Stacking of close-packed layers, with J₁, J₂, J₄, K and L

An infinite stack of close-packed layers has each layer in position A, B or C, unlike the one below. Let σᵢ = +1 if the step to layer i is A→B, B→C or C→A, and −1 otherwise. The energy is the sum over i of w = −J₁σᵢ₋₁σᵢ − J₂σᵢ₋₂σᵢ − J₄σᵢ₋₄σᵢ − Kσᵢ₋₃σᵢ₋₂σᵢ₋₁σᵢ − Lσᵢ₋₅σᵢ₋₃σᵢ₋₂σᵢ. Bound the least energy per layer, E₀, over all sequences, for (J₁, J₂, J₄, K, L) = (−3, −5, −2, 1, −1), (5, −4, −1, 5, −5) and (−9, 9, −1, −7, −2).

Call a layer h if its two neighbours have the same position, and c otherwise. Then σ changes sign exactly at the h layers, so the letters fix every term. A sequence is a walk v → v′ on 16 states, the last four symbols, and w(x) is the cost of appending x. For any function u, u(v′) − u(v) telescopes, so E₀ ≥ min [w + u(v′) − u(v)] over all steps. Any cycle's mean cost is an upper bound, and the best u reaches the minimum mean cycle.

For (−3, −5, −2, 1, −1), no step is cheaper than appending h to hhhc, so E₀ ≥ −3 − 5 − 2 − 1 − 1 = −12. Howard's policy iteration chooses one step p from each state, at first the cheapest. It keeps the best cycle, reroutes the states that miss it, and solves u(v) = w − (cycle mean) + u(v′) along p. The next round takes the steps of least w + u(v′). The table gives each round's p, after rerouting, and its u.

v | w(c) | w(h) | p₁ | u₁ | p₂ | u₂ | p₃ | u₃
cccc | 10 | −10 | h | −15 | h | −17/2 | h | −12
ccch | −6 | 6 | c | −8 | c | −2 | c | −6
cchc | 8 | −8 | h | −5 | h | 1/2 | h | −4
cchh | 0 | 0 | c | −6 | h | 7/2 | h | −2
chcc | 4 | −4 | h | −7 | h | −1/2 | h | −4
chch | 0 | 0 | c | 0 | h | 5 | h | 0
chhc | 10 | −10 | h | −9 | h | 1/2 | h | −6
chhh | −2 | 2 | c | −10 | c | 0 | c | −6
hccc | 8 | −8 | h | −13 | h | −13/2 | h | −10
hcch | −4 | 4 | c | −6 | c | 0 | c | −4
hchc | 6 | −6 | h | −3 | h | 5/2 | h | −2
hchh | 2 | −2 | h | −9 | h | 3/2 | h | −4
hhcc | 6 | −6 | h | −9 | h | −5/2 | h | −6
hhch | −2 | 2 | c | −2 | h | 7 | c | 0
hhhc | 12 | −12 | h | −11 | h | −3/2 | h | −8
hhhh | −4 | 4 | c | −12 | c | −2 | c | −8

Gaps are relative to the full range of the energy per layer, from the minimum to the maximum mean cycle, 14.
Round 1: repeating (ch) = 4H gives E₀ ≤ −3. The worst step, chch → hchh, gives E₀ ≥ −9, a gap of 43%.
Round 2: repeating (chhh) = 8H gives E₀ ≤ −7/2. The worst step, hhch → hchc, gives E₀ ≥ −2 + 5/2 − 7 = −13/2, a gap of 21%.
Round 3: repeating (hhchch) = 6H gives E₀ ≤ −4. Take u = u₃. Then no excess Δ = w + u(v′) − u(v) + 4 is negative:

v | u | Δ(c) | Δ(h)
cccc | −12 | 14 | 0
ccch | −6 | 0 | 14
cchc | −4 | 12 | 0
cchh | −2 | 0 | 0
chcc | −4 | 2 | 0
chch | 0 | 2 | 0
chhc | −6 | 14 | 0
chhh | −6 | 0 | 4
hccc | −10 | 10 | 0
hcch | −4 | 0 | 10
hchc | −2 | 8 | 0
hchh | −4 | 4 | 0
hhcc | −6 | 6 | 0
hhch | 0 | 0 | 2
hhhc | −8 | 18 | 0
hhhh | −8 | 0 | 8

Δ vanishes along chhh → hhhc → hhch → hchc → chch → hchh → chhh, which repeats (chchhh), the polytype 6H with layers ABCBAB, so E₀ = (J₁ + J₂ + J₄ − K + L)/3 = −4. No other cycle ties. A cheapest fault, …(chchhh) chhh (chchhh)…, pays 2 on hhch → hchh. Now vary J₂ alone. As E₀ is concave, certificates at the crossings and limits (not shown) prove the whole table.

a ground state | E₀ | range
(ch) = 4H | 2 + J₂ | J₂ ≤ −13/2
(chchhh) = 6H | (J₂ − 7)/3 | −13/2 ≤ J₂ ≤ −7/2
(chhh) = 8H | −7/2 | −7/2 ≤ J₂ ≤ −3/2
(chhhh) = 15R | (−19 − J₂)/5 | −3/2 ≤ J₂ ≤ 7/2
(h) = 2H | −1 − J₂ | J₂ ≥ 7/2

For (5, −4, −1, 5, −5), no step is cheaper than appending c to ccch, so E₀ ≥ −5 − 4 − 1 − 5 − 5 = −20.

v | w(c) | w(h) | p₁ | u₁ | p₂ | u₂ | p₃ | u₃ | p₄ | u₄ | p₅ | u₅
cccc | 0 | 0 | c | 0 | h | −106/7 | h | −106/7 | h | 0 | h | 0
ccch | −20 | 20 | c | −60 | c | −136/7 | c | −136/7 | c | −34/5 | c | −60/7
cchc | 8 | −8 | h | −40 | h | −26/7 | h | −26/7 | c | 32/5 | h | 20/7
cchh | −8 | 8 | c | −20 | h | −16/7 | c | −48/7 | c | −46/5 | c | 10/7
chcc | −12 | 12 | c | −22 | h | 48/7 | c | −200/7 | c | −42/5 | c | −34/7
chch | −8 | 8 | c | −32 | h | 0 | h | 0 | h | 26/5 | c | 16/7
chhc | 0 | 0 | c | −12 | h | −22/7 | h | −22/7 | h | −8 | h | 6/7
chhh | 0 | 0 | c | −52 | h | −102/7 | h | −102/7 | h | −72/5 | h | −2
hccc | −10 | 10 | c | −10 | h | −36/7 | c | −146/7 | c | −16/5 | c | −10/7
hcch | −10 | 10 | c | −50 | c | −66/7 | c | −66/7 | c | 16/5 | c | 10/7
hchc | −2 | 2 | c | −24 | h | 44/7 | h | 44/7 | c | −18/5 | c | 12/7
hchh | 2 | −2 | h | −54 | h | −86/7 | h | −86/7 | h | −48/5 | h | 32/7
hhcc | −2 | 2 | c | −12 | h | −22/7 | h | −22/7 | c | 8/5 | c | 36/7
hhch | −18 | 18 | c | −42 | c | −52/7 | c | −52/7 | c | −74/5 | c | −54/7
hhhc | 10 | −10 | h | −52 | h | −92/7 | h | −92/7 | h | −18 | h | −64/7
hhhh | −10 | 10 | c | −62 | c | −132/7 | c | −132/7 | c | −106/5 | c | −74/7

Gaps are relative to the full range, 130/7.
Round 1: repeating (c) = 3C gives E₀ ≤ 0. The worst step, cccc → ccch, gives E₀ ≥ −60, a gap of 323%.
Round 2: repeating (hhhchch) = 14H gives E₀ ≤ −30/7. The worst step, chcc → hccc, gives E₀ ≥ −12 − 36/7 − 48/7 = −24, a gap of 106%.
Round 3: repeating (hhhchch) = 14H gives E₀ ≤ −30/7. The worst step, hchc → chcc, gives E₀ ≥ −2 − 200/7 − 44/7 = −258/7, a gap of 175%.
Round 4: repeating (hcccc) = 10H gives E₀ ≤ −34/5. The worst step, chch → hchc, gives E₀ ≥ −8 − 18/5 − 26/5 = −84/5, a gap of 54%.
Round 5: repeating (hchcccc) = 7H gives E₀ ≤ −60/7. Take u = u₅. Then no excess Δ = w + u(v′) − u(v) + 60/7 is negative:

v | u | Δ(c) | Δ(h)
cccc | 0 | 60/7 | 0
ccch | −60/7 | 0 | 270/7
cchc | 20/7 | 62/7 | 0
cchh | 10/7 | 0 | 92/7
chcc | −34/7 | 0 | 188/7
chch | 16/7 | 0 | 132/7
chhc | 6/7 | 90/7 | 0
chhh | −2 | 10/7 | 0
hccc | −10/7 | 0 | 80/7
hcch | 10/7 | 0 | 130/7
hchc | 12/7 | 0 | 78/7
hchh | 32/7 | 48/7 | 0
hhcc | 36/7 | 0 | 48/7
hhch | −54/7 | 0 | 272/7
hhhc | −64/7 | 230/7 | 0
hhhh | −74/7 | 0 | 130/7

Δ vanishes along chch → hchc → chcc → hccc → cccc → ccch → cchc → chch, which repeats (cccchch), the polytype 7H with layers ABCABCB, so E₀ = (J₂ + J₄ + 5L − 3J₁ − 3K)/7 = −60/7. No other cycle ties. A cheapest fault, …(cccchch) ccccchch (cccchch)…, pays 60/7 on cccc → cccc. Now vary J₂ alone.

a ground state | E₀ | range
(ch) = 4H | 1 + J₂ | J₂ ≤ −21/2
(cccchch) = 7H | (J₂ − 56)/7 | −21/2 ≤ J₂ ≤ 7/6
(cccch) = 10H | (−38 − J₂)/5 | 7/6 ≤ J₂ ≤ 9/2
(c) = 3C | −4 − J₂ | J₂ ≥ 9/2

For (−9, 9, −1, −7, −2), no step is cheaper than appending h to chch, so E₀ ≥ −9 − 9 − 1 − 7 − 2 = −28.

v | w(c) | w(h) | p₁ | u₁ | p₂ | u₂
cccc | 10 | −10 | h | −22 | h | −44/3
ccch | 22 | −22 | h | −20 | h | −40/3
cchc | −6 | 6 | c | −18 | c | −10
cchh | 10 | −10 | h | −6 | h | 0
chcc | 4 | −4 | h | −20 | h | −38/3
chch | 28 | −28 | h | −30 | h | −70/3
chhc | −8 | 8 | c | −24 | c | −16
chhh | 12 | −12 | h | −4 | h | 4/3
hccc | 6 | −6 | h | −18 | h | −32/3
hcch | 26 | −26 | h | −24 | h | −52/3
hchc | −10 | 10 | c | −22 | c | −14
hchh | 14 | −14 | h | −10 | h | −4
hhcc | 8 | −8 | h | −24 | h | −50/3
hhch | 24 | −24 | h | −26 | h | −58/3
hhhc | −4 | 4 | c | −20 | c | −12
hhhh | 8 | −8 | h | 0 | c | 14/3

Gaps are relative to the full range, 83/3.
Round 1: repeating (h) = 2H gives E₀ ≤ −8. The worst step, hhhh → hhhc, gives E₀ ≥ 8 − 20 = −12, a gap of 14%.
Round 2: repeating (hhcchh) = 18R gives E₀ ≤ −26/3. Take u = u₂. Then no excess Δ = w + u(v′) − u(v) + 26/3 is negative:

v | u | Δ(c) | Δ(h)
cccc | −44/3 | 56/3 | 0
ccch | −40/3 | 34 | 0
cchc | −10 | 0 | 4/3
cchh | 0 | 8/3 | 0
chcc | −38/3 | 44/3 | 0
chch | −70/3 | 46 | 0
chhc | −16 | 0 | 40/3
chhh | 4/3 | 22/3 | 0
hccc | −32/3 | 32/3 | 0
hcch | −52/3 | 42 | 0
hchc | −14 | 0 | 28/3
hchh | −4 | 32/3 | 0
hhcc | −50/3 | 68/3 | 0
hhch | −58/3 | 38 | 0
hhhc | −12 | 0 | 16/3
hhhh | 14/3 | 0 | 2/3

Δ vanishes along hhhh → hhhc → hhcc → hcch → cchh → chhh → hhhh, which repeats (cchhhh), the polytype 18R with layers ABCACACABCBCBCABAB, so E₀ = (J₁ − J₂ − J₄ + K + L)/3 = −26/3. No other cycle ties. A cheapest fault, …(cchhhh) h (cchhhh)…, pays 2/3 on hhhh → hhhh. Now vary J₄ alone.

a ground state | E₀ | range
(chhh) = 8H | (2J₄ − 9)/2 | J₄ ≤ −25/4
(chhhh) = 15R | (3J₄ − 35)/5 | −25/4 ≤ J₄ ≤ −15/7
(cchhhh) = 18R | (−27 − J₄)/3 | −15/7 ≤ J₄ ≤ 0
(h) = 2H | −9 − J₄ | J₄ ≥ 0